Three different atoms in a one-dimensional trap

Atoms A, B and C of masses 1, 4 and 1 move on a continuous line, each in a harmonic trap with ħ = ω = 1. Pairs repel by gδ(x − x′), with g(AB) = 0.5, g(AC) = 5 and g(BC) = 10. E is the third level of odd parity of the internal motion, without the centre of mass's ½.

Bounds are rounded outwards (lower ones down, upper ones up). Gaps come from the printed numbers.

In mass-scaled coordinates this is a plane oscillator, where a pair of reduced mass μ makes a δ line of strength γ = g√μ: 0.5√(4/5) = 0.44721 for AB, 5√(1/2) = 3.5355 for AC and 10√(4/5) = 8.9443 for BC. Each ordering fills a wedge of angle φ, with cos²φ = (4/5) × (1/2)/1² = 2/5 (50.768°) for BAC, cos²φ = (4/5) × (4/5)/4² = 1/25 (78.463°) for ABC and cos²φ = (1/2) × (4/5)/1² = 2/5 (50.768°) for ACB. Free levels are 2, 2, 4, 4, 4, 4, 6, 6, …, and hard cores on all three pairs give 1 + 180°/50.768° in ACB, so 4 ≤ E ≤ 4.546.

Weinstein weakens each line by letting it act on only n Hermite modes. With G their free resolvent, each negative eigenvalue of 1/γ + G(ε) is a level lifted above ε. One mode for each line lifts this level by less than 0.01.

Rayleigh–Ritz with polynomials in each wedge's polar coordinates gives upper bounds. Gaps are relative to the shift from 4, about 0.245.
n | trial functions | lower | upper | gap | time
1 | hard cores | 4.00 | 4.55 | 224% | 0.11 s
2 | 18 | 4.24 | 4.43 | 78% | 0.13 s
4 | 60 | 4.24531 | 4.24550 | 0.078% | 0.15 s
8 | 126 | 4.2454068 | 4.2454161 | 0.0038% | 0.21 s
16 | 270 | 4.2454147 | 4.2454159 | 0.00049% | 0.43 s
32 | 432 | 4.24541571 | 4.24541589 | 7.3×10⁻⁵% | 1.1 s
So 4.24541571 ≤ E ≤ 4.24541589. Eight modes give 4.211 without AB (whose trial ⟨V⟩ is 0.027), 4.085 without AC (whose trial ⟨V⟩ is 0.099) and 4.029 without BC (whose trial ⟨V⟩ is 0.049).

The same methods enclose the other low levels of this symmetry.
level | free | bounds (lower at n = 8) | all cores hard
lowest | 2 | [2.521624, 2.521709] | 1 + 180°/78.463° ≈ 3.294 in ABC
second | 2 | [3.580237, 3.580311] | 1 + 180°/50.768° ≈ 4.546 in BAC
fourth | 4 | [4.47891, 4.47916] | 3 + 180°/78.463° ≈ 5.294 in ABC
fifth | 4 | [5.063719, 5.063720] | 1 + 360°/78.463° ≈ 5.588 in ABC
sixth | 4 | [5.51426, 5.51461] | 3 + 180°/50.768° ≈ 6.546 in BAC

Scaling all couplings:
g(AB), g(AC), g(BC) | lower at n = 16 | upper
0.05, 0.5, 1 | 4.0275924 | 4.0275925
0.25, 2.5, 5 | 4.1371586 | 4.1371591
1, 10, 20 | 4.3617003 | 4.3617018
5, 50, 100 | 4.5037404 | 4.5037412